Cutting a C₁₉H₁₃ radical with four hexagons into fragments: lower bounds in the Hubbard model

The molecule is C₁₉H₁₃, with the SMILES [CH2]C1=CC=C2C3=CC(=C)C=CC3=CC3=C2C1=CC=C3. Its 19 carbons, numbered in that order, have one π orbital each, and the 22 bonds are 1–2–…–9, 10–11–…–19, 2–16, 5–15, 6–12, 8–10 and 14–19. The Hamiltonian is H = −t Σ hᵢⱼ + U Σ nᵢ↑nᵢ↓, where hᵢⱼ = Σσ (c†ᵢσ cⱼσ + h.c.) hops along a bond. Here t = 1 and U = 4, so energies are in units of t.

We bound E₀, the lowest energy of this finite lattice model with 19 π electrons, using interacting pieces of at most six atoms.

Bounds are rounded outwards (lower ones down, upper ones up), unless marked “about”. Gaps and percentages come from the printed numbers.

From above, the best determinant found gives −10.096 and a matrix-product state of bond dimension 200 gives E₀ ≤ −12.062, with a hopping energy of −20.5. For a lower bound, put xᵢ = nᵢ − 1 and qᵢ = xᵢ²/2. Since Σxᵢ = 0, the on-site terms equal 4Σqᵢ. If H is cut into pieces, E₀ is at least the sum of their lowest eigenvalues, each taken over all electron numbers N and spins S (Anderson's bound).

Start with the bonds. Each term is shared equally among those of the 22 pieces that contain it. Like pieces share a row.

piece | how many | N, S | energy ≥
−h₁₂ + 4q₁ + (4/3)q₂ | 2 | 2, 0 | −1.0704
−h₂₃ + (4/3)q₂ + 2q₃ | 10 | 2, 0 | −1.3334
−h₂,₁₆ + (4/3)(q₂ + q₁₆) | 6 | 2, 0 | −1.4416
−h₃₄ + 2(q₃ + q₄) | 4 | 2, 0 | −1.2361

So E₀ ≥ −2×1.0704 − 10×1.3334 − 6×1.4416 − 4×1.2361 = −29.0688. The pieces' ground states disagree: ⟨q₂⟩ is 0.111 in {1, 2} but 0.171 in {2, 16} (the trial state has 0.123). Moving a little of a term to the piece where it contributes the higher energy raises the sum.

The next table tunes the shares, then adds a free-electron piece that spans the whole graph (its minimum is −Σ|one-electron levels|), and then lets overlapping pieces trade terms Sᵢ·Sⱼ, xᵢxⱼ and longer hops that cancel in the sum. A piece that lies inside a larger one is dropped. A linking piece is a bond that those rings miss, with its neighbours if that makes at most six.

pieces | how many | atoms in each | equal | tuned | free piece | trades | gap/hopping energy | seconds
bonds | 22 | 2 | −29.07 | −28.93 | −21.42 | −21.42 | 46% | 4.1
stars (an atom and its neighbours) | 17 | 3–4 | −17.00 | −14.64 | −14.64 | −14.54 | 12% | 6.6
connected triples | 33 | 3 | −19.22 | −17.55 | −17.02 | −16.97 | 24% | 15
hexagons with linking pieces | 6 | 4–6 | −15.89 | −15.17 | −15.04 | −14.86 | 14% | 15
connected sets of four | 56 | 4 | −18.94 | −14.42 | −14.42 | −13.98 | 9.4% | 120
bonds with all their neighbours | 20 | 4–6 | −16.54 | −13.90 | −13.90 | −13.43 | 6.7% | 83

For the bonds with all their neighbours, the three steps remove 59%, 0% and 10% of the equal shares' gap. The stars end above the hexagons with linking pieces, although the latter have up to six atoms. Without the free piece, the tuned bonds do worse than simply dropping U, which gives about −25.59.

Here is a whole certificate on the stars, with the shares from the column “tuned” rounded. A piece's slack is its mean in the trial state less its bound.

piece | copies | N, S | energy ≥ | slack
−h₁₂ − 0.6h₂₃ − 0.5h₂,₁₆ + 4q₁ + 4.1q₂ + 0.1q₃ − 0.1q₁₆ | 1 | 3, 1/2 or 5, 1/2 | −1.284 | 0.108
−0.4h₂₃ − 0.5h₃₄ − 0.1q₂ + 3.1q₃ + 0.6q₄ | 1 | 3, 1/2 | −0.651 | 0.118
−0.5(h₂,₁₆ + h₁₅,₁₆) − 0.7h₁₆,₁₇ + 0.1q₁₅ + 4.1q₁₆ + 0.7q₁₇ | 1 | 4, 1 | −1.110 | 0.221
−0.5h₃₄ − 0.4h₄₅ + 0.8q₃ + 3q₄ − 0.1q₅ | 1 | 3, 1/2 | −0.641 | 0.107
−0.6h₄₅ − 0.5(h₅₆ + h₅,₁₅) + 0.4q₄ + 4.1q₅ − 0.1q₆ + 0.1q₁₅ | 1 | 3, 1/2 or 5, 1/2 | −1.053 | 0.262
−0.5(h₅₆ + h₆,₁₂) − 0.8h₆₇ + 4q₆ + 1.3q₇ | 1 | tie, 3 to 5 electrons | −1.184 | 0.235
−0.5(h₅,₁₅ + h₁₅,₁₆) − 0.4h₁₄,₁₅ + 3.9q₁₅ + 0.1q₁₆ | 1 | tie, 3 to 5 electrons | −0.907 | 0.202
−0.2(h₆₇ + h₇₈) + 0.2q₆ + 2q₇ − 0.1q₈ | 1 | 2, 0 or 4, 0 | −0.250 | 0.092
−0.5h₆,₁₂ − 0.6h₁₁,₁₂ − 0.8h₁₂,₁₃ − 0.1q₆ + 0.2q₁₁ + 4q₁₂ + 1.4q₁₃ | 1 | 3, 1/2 or 5, 1/2 | −1.268 | 0.236
−0.8h₇₈ − h₈₉ − 0.6h₈,₁₀ + 0.7q₇ + 4.2q₈ + 4q₉ − 0.2q₁₀ | 1 | 3, 1/2 or 5, 1/2 | −1.527 | 0.159
−0.4h₈,₁₀ − 0.5h₁₀,₁₁ − 0.1q₈ + 3.3q₁₀ + 0.7q₁₁ | 1 | 3, 1/2 | −0.618 | 0.110
−0.5h₁₀,₁₁ − 0.4h₁₁,₁₂ + 0.9q₁₀ + 3.1q₁₁ − 0.1q₁₂ | 1 | 3, 1/2 | −0.619 | 0.106
−0.2(h₁₂,₁₃ + h₁₃,₁₄) + 0.1q₁₂ + 1.3q₁₃ | 1 | 3, 1/2 | −0.314 | 0.081
−0.8h₁₃,₁₄ − 0.6h₁₄,₁₅ − 0.7h₁₄,₁₉ + 1.3q₁₃ + 4.1q₁₄ − 0.1q₁₅ + 0.5q₁₉ | 1 | 4, 1 | −1.424 | 0.267
−0.3h₁₄,₁₉ − 0.4h₁₈,₁₉ − 0.1q₁₄ + 0.3q₁₈ + 2.5q₁₉ | 1 | 2, 0 or 4, 0 | −0.535 | 0.113
−0.3h₁₆,₁₇ − 0.4h₁₇,₁₈ − 0.1q₁₆ + 3q₁₇ + 0.3q₁₈ | 1 | 2, 0 or 4, 0 | −0.484 | 0.127
−0.6(h₁₇,₁₈ + h₁₈,₁₉) + 0.3q₁₇ + 3.4q₁₈ + q₁₉ | 1 | 3, 1/2 | −0.889 | 0.149

So E₀ ≥ −1.284 − 0.651 − 1.110 − 0.641 − 1.053 − 1.184 − 0.907 − 0.250 − 1.268 − 1.527 − 0.618 − 0.619 − 0.314 − 1.424 − 0.535 − 0.484 − 0.889 = −14.758. The slacks add up to 2.693, which is this certificate's gap up to rounding, and 10% of that lies in the piece on {13, 14, 15, 19}. The best entry in the table of all the cuts gives −13.43 ≤ E₀ ≤ −12.062.